Rydberg blockade on a 9-site patch of the honeycomb lattice, at detuning Δ = 1

9 atoms sit on a triangular grid of spacing 1 (dots are empty):
   .   .   .   1   2
 3   .   4   5   .   6
   7   8   .   .   .
 .   .   9   .   .   .
A radius of 1.3 blockades 8 pairs: 1–2, 1–5, 2–6, 3–7, 4–5, 4–8, 7–8, 8–9. No such pair may be doubly excited. In units of half the Rabi frequency, H = −Σ σˣᵢ − Δk on the allowed configurations, where k counts excited atoms and Δ = 1. Bound the lowest energy E₀.

Bounds, including those on Hψ/ψ, ⟨k⟩ and the cliques' levels, are rounded outwards (lower ones down, upper ones up). Widths come from the printed bounds.

Keeping the blockade only inside the cliques {1}, {2,6}, {3,7}, {4,5}, {8,9} enlarges the space, which can only lower the energy. Each clique is then a superatom whose drive grows as √size, with lowest level −(1 + √(1 + 4×2))/2 = −2 and −(1 + √(1 + 4×1))/2 > −1.619, so E₀ ≥ −4×2 − 1.619 = −9.619.

Off-diagonal elements are ≤ 0, so E₀ ≥ min Hψ/ψ for any ψ > 0 (Barta). The N(k) configurations with k excitations leave at most F(k) atoms free to be excited. Take ψ = 1.09ᵏ. Then Hψ/ψ (last column) is lowest for an excited set that leaves the most free:
k | N | such a set | its free atoms | F | −k/1.09 − k − 1.09F ≥
0 | 1 | {} | {1…9} | 9 | −9.81
1 | 9 | {3} | {1,2,4,5,6,8,9} | 7 | −9.55
2 | 28 | {1,6} | {3,4,7,8,9} | 5 | −9.29
3 | 36 | {1,3,6} | {4,8,9} | 3 | −9.03
4 | 18 | {1,4,6,9} | {3,7} | 2 | −9.85
5 | 2 | {1,3,4,6,9} | {} | 0 | −9.59
So this ψ gives E₀ ≥ −9.85. From above, ψ = 1.1ᵏ weights the rows by N×1.21ᵏ ≈ 1, 10.9, 41.0, 63.8, 38.6, 5.19. The unrounded weights give ⟨k⟩ ≥ 2.895, so E₀ ≤ −(1 + 2/1.1)⟨k⟩ ≤ −8.15.

Now let ψ be any function of k. Barta gives E₀ ≥ −9.45 if every ratio r(k) = ψ(k+1)/ψ(k) has F(k)r(k) ≤ 9.45 − k − k/r(k−1). Rounding each down:
  r(0) = 9.45/9 → 1.05
  r(1) = (9.45 − 1 − 1/1.05)/7 → 1.071
  r(2) = (9.45 − 2 − 2/1.071)/5 → 1.116
  r(3) = (9.45 − 3 − 3/1.116)/3 → 1.253
  r(4) = (9.45 − 4 − 4/1.253)/2 → 1.128
and finally 9.45 − 5 − 5/1.128 ≈ 0.017 ≥ 0. This is a tridiagonal eigenproblem with squared off-diagonals (k+1)F(k) = 9, 14, 15, 12, 10. Rayleigh's upper bound replaces F(k) by its mean (k+1)N(k+1)/N(k), giving 9, 2²×28/9 ≈ 12.4, 3²×36/28 ≈ 11.6, 4²×18/36 ≈ 8.00, 5²×2/18 ≈ 2.78.

Or each excited atom brings its own factor:
atoms | neighbours | factor | true occupation ≈
3 | 3: {7} | 1 | 0.35
6 | 6: {2} | 1.26 | 0.67
9 | 9: {8} | 1.26 | 0.69
1 | 1: {2,5} | 1.26 | 0.62
2 | 2: {1,6} | 0.72 | 0.03
4 | 4: {5,8} | 1.26 | 0.64
5 | 5: {1,4} | 0.72 | 0.04
7 | 7: {3,8} | 1 | 0.31
8 | 8: {4,7,9} | 0.72 | 0.01
Of the 94 configurations, none is worse than the first of these three:
  none excited, all free: −4×1.26 − 3×0.72 − 2×1 ≥ −9.200
  {3} excited, {1,2,4,5,6,8,9} free: −1 − 1/1 − 4×1.26 − 3×0.72 ≥ −9.200
  {1,4,6,9} excited, {3,7} free: −4 − 4/1.26 − 2×1 ≥ −9.175
So E₀ ≥ −9.200, against −9.85 with one factor.

Barta's and Rayleigh's bounds, each optimized separately, with parameters counted after symmetry and widths relative to the 3.5908 that driving provably gains below −5:
  ψ(k), from the two tridiagonal eigenvalues (5 parameters): [−9.4452, −8.1937], 35%
  a factor per excited atom (9 parameters): [−9.1815, −8.5799], 17%
  × a function of k (13 parameters): [−8.9965, −8.5819], 12%
  × a factor per free atom (19 parameters): [−8.6468, −8.5900], 1.6%
  × pair factors at distance 2 in the blockade graph (22 parameters): [−8.6377, −8.5900], 1.3%
  eigenvector (all 94 configurations): [−8.5909, −8.5908]

Elsewhere ψ(k) gives [−2.03, −1.95] at Δ = −4, [−6.48, −5.73] at Δ = 0, [−13.28, −11.70] at Δ = 2 and [−100.50, −100.13] at Δ = 20. For large Δ the ends approach −5Δ − 10/Δ and −5Δ − 2.78/Δ.